A moment bootstrap for the spinless t–V model on the square bilayer at n = 1/2

Spinless fermions move on an infinite two-dimensional lattice with sites A and B in each cell. Each cell's bonds, with the far end's cell offset in brackets, are of two types:
  α: A–A(1,0), B–B(1,0), A–A(0,1), B–B(0,1)
  β (between the layers): A–B
Each site has five bonds.

  H = Σ_bonds [−t T_ij + V q_i q_j],

with T_ij = c†_i c_j + h.c. and q_i = n_i − ½. Here t = 1 and V = −1. There are n = 1/2 fermions per site, or 1 per cell, and e is the ground-state energy per site. Which families of operators raise the lower bound on e most?

Bounds on e are rounded outwards (lower ones down, upper ones up), and a tiny safety margin can shift even round values. Gaps and percentages come from the rounded bounds.

For any operators O_a, the matrix ⟨O_a† O_b⟩ is positive semidefinite. The expectation values (moments) of a ground state averaged over the symmetries of H, particle–hole included, obey this. So the least energy of all symmetric moments that do, and that have the given density, is a lower bound, which a sum of squares certifies. Sites are named by position, so B10 is site B of cell (1,0). The equation of motion
  [c(A11), H] = −[c(A01) + c(A10) + c(B11) + c(A12) + c(A21)] − [q(A01) + q(A10) + q(B11) + q(A12) + q(A21)] c(A11)
suggests which O to try.

Positive density matrices on single bonds, kept throughout, give e ≥ −1.8751. At that optimum the amplitudes g = ⟨c†_i c_j⟩ around a site have Σg² = 5 × 0.500² ≈ 1.250, above Pauli's limit ⟨n⟩(1 − ⟨n⟩) = 0.500 × 0.500 ≈ 0.250. Operators are taken from windows: those of radius 0 to 3, counted in bonds, around the sites A00 B00 A01 hold 3, 13, 31 and 57 sites. Taking as O every c_i and c†_i in the largest window gives −1.1003. With windows of radius 0, 1, 2 and 3 this bound is −1.6558, −1.1397, −1.1091 and −1.1003.

Upper bounds come from trial states. Uncorrelated sites, filled at random, have energy 0. A Hartree–Fock state with about equal densities on all sites gives e ≤ −0.8344. Separate strips holding 13/15 of the bonds, in matrix-product states of bond dimension 50, give e ≤ −0.7755. A gap is the distance from a lower bound to −0.8344, relative to the energy 0.8344 gained over the uncorrelated sites.

Each round now tries every remaining family and keeps the best. One-site operators fill the window of radius 3, and the others that of radius 2, which has 54 bonds. Here a pair i, j is a bond; a triple i, j, k is any three connected sites; l is two bonds from i. Adjoints are included. The 7-site ρ is the density matrix of the sites A00 B00 A01 B01 A10 B10 A11. Trials above a size limit were skipped. Each entry is the rise of the rounded lower bound, in percent of the distance 0.2659 from −1.1003 to the upper bound, and 0 stands for anything under 0.05.
family | new moments at first | round 1 | round 2 | round 3
{n_i, c†_i c_j} | 158 | 0 | 7.6 | kept
c_i c_j | 63 | 0 | 0 | 0
q_i c_j | 152 | 49.4 | kept | kept
q_i q_j | 62 | 0 | 0 | 0
c_i c_j c_k | 279 | 0 | 0 | 0
c†_i c_l | 402 | 0 | 0 | not tried
c_i c_l | 205 | 0 | 0 | 0
7-site ρ | 249 | 21.4 | 6.4 | 0.9
Once q_i c_j is in, the gain from {n_i, c†_i c_j} grows from 0% to 7.6%. Most of what 7-site ρ offered in round 1 is also supplied by q_i c_j. Most of what 7-site ρ offered in round 2 is also supplied by {n_i, c†_i c_j}.

In the ladder each row adds to those above it. The last columns are some uncertified means at one optimum. Sums and limits use their unrounded values.
added | moments | largest matrix | seconds for this solve alone | lower bound | gap | T_ij on α | q_i q_j on α | T_ij on β | q_i q_j on β | Σg² | Pauli's limit
bonds only | 4 | 2 | <0.1 | −1.8751 | 125% | 1.000 | −0.250 | 1.000 | −0.250 | 1.250 | 0.250
c_i | 22 | 57 | <0.1 | −1.1003 | 32% | 0.376 | 0.062 | 0.399 | 0.051 | 0.181 | 0.250
q_i c_j | 174 | 165 | 0.5 | −0.9690 | 16% | 0.343 | 0.046 | 0.331 | 0.049 | 0.145 | 0.250
{n_i, c†_i c_j} | 326 | 166 | 1 | −0.9488 | 14% | 0.348 | 0.034 | 0.335 | 0.035 | 0.149 | 0.250
7-site ρ | 547 | 166 | 1 | −0.9463 | 13% | 0.351 | 0.032 | 0.327 | 0.036 | 0.150 | 0.250

From the bound −0.9463 after round 3, leaving out c_i costs 0.1600; q_i c_j costs 0.0968; {n_i, c†_i c_j} costs 0.0056; 7-site ρ costs 0.0025.

The gap 0.1119 of the best bound splits among the terms of H by the difference of their uncertified means:
term | coefficient per site | mean in the bound | in the best trial state | part of the gap
T_ij on α bonds | −2 | 0.3506 | 0.3636 | −0.026
q_i q_j on α bonds | −2 | 0.0319 | −0.0331 | 0.130
T_ij on β bonds | −0.5 | 0.3265 | 0.3832 | −0.028
q_i q_j on β bonds | −0.5 | 0.0359 | −0.0367 | 0.036

Result: −0.9463 ≤ e ≤ −0.8344, a gap of 13%.